A one-dimensional cluster A₃B with contact forces

The real line holds three bosons A of mass 1 and a fixed centre B. H = Σpᵢ²/2mᵢ + Σgᵢⱼδ(xᵢ − xⱼ) over six pairs (ħ = 1), where g(AA) = −1 and g(AB) = −2. Is A₃B stable, and where is the bottom E of its spectrum?

Decimal bounds, including those on the margin of stability, are rounded outwards (lower ones down, upper ones up). Percentages come from the printed bounds.

A pair of reduced mass μ has the cusp exp(−κ|x|), with κ = −μg: κ(AA) = 1 × 1/2 = 1/2 and κ(AB) = 2 × 1 = 2. So A₂ is bound at −½ × 1/2 × 1 = −1/4 and AB is bound at −½ × 2 × 2 = −2.

Share each particle's kinetic energy equally among its attractive pairs (three for A), which then have reduced masses μ(AA) = 3/2 and μ(AB) = 3. That gives E ≥ −Σμg²/2 = −81/4 = −20.2500.

Barta: E is at least the least Hψ/ψ of any positive ψ. The product ψ of the six cusps cancels every δ, and decays in each gap at the rate a = Σκ of the pairs spanning it. With vᵢ = −∂ᵢ ln ψ/mᵢ, the two orderings up to reflection have
ordering | a | v | Hψ/ψ = −Σ½mv² | probability
AAAB | 3, 5, 6 | −3, −2, −1, 0 | −9/2 − 2 − 1/2 = −7 | 1/3
AABA | 3, 5, 3 | −3, −2, 0, 3 | −9/2 − 2 − 9/2 = −11 | 2/3
The least value, in AABA, proves E ≥ −11. The probabilities go as 1/Πa, and averaging gives E ≤ −29/3 ≤ −9.6666.

The v need not be a gradient. Squaring ∂ᵢ + mᵢvᵢ proves E ≥ −max Σ½mv² whenever the separation speeds of two neighbours, before and after their exchange, add up to at least −2g: 2 for AA and 4 for AB. The centre B keeps v = 0. The optimum rounds to this, with v reversed and negated in mirror images.
ordering | v | Σ½mv²
AAAB | −3.42, −2.42, −1.42, 0 | 9.7846
AABA | −3, −2, 0, 2.58 | 9.8282
In AABA, for instance, AA has 2 × 1 = 2, AB has 2 + 2 = 4 with ABAA and BA has 2.58 + 1.42 = 4 with AAAB. Hence E ≥ −9.8282.

For an upper bound, let the rate in a gap depend freely on the two groups that it separates: a = 2.9 for A–A₂B, 6.5 for B–A₃ and 5 for A₂–AB.
ordering | probability | v | Σ½mv² | contacts Σga
AAAB | 0.3085 | −2.9, −2.1, −1.5, 0 | 7.535 | −2.9 − 5 − 13 = −20.9
AABA | 0.6915 | −2.9, −2.1, 0, 2.9 | 10.62 | −2.9 − 10 − 5.8 = −18.7
The unrounded entries give E ≤ −9.7139, and sums of 3, 8 and 24 such functions, with identical particles told apart and then symmetrized, give −9.7450, −9.7603 and −9.7628 (0.97 s).

Against E ≤ −9.7628, relative gaps are 107% for shared kinetic energy, 13% for Barta and 0.55% for the unrounded v, whose bound is −9.8168 (6 ms). Uncertified, the optimum's multipliers (and the trial state) give probability 0.738 (0.713) to AABA and 0.262 (0.287) to AAAB, while ⟨δ⟩ is 1.55 (1.52) for AA and 2.50 (2.49) for AB.

The same bound on the fragments gives thresholds of at least −5.1883 for A + A₂B, −9/4 for A₂ + AB and −1 for B + A₃. So A₃B is stable, by at least 4.5745, or about 47% of |E|.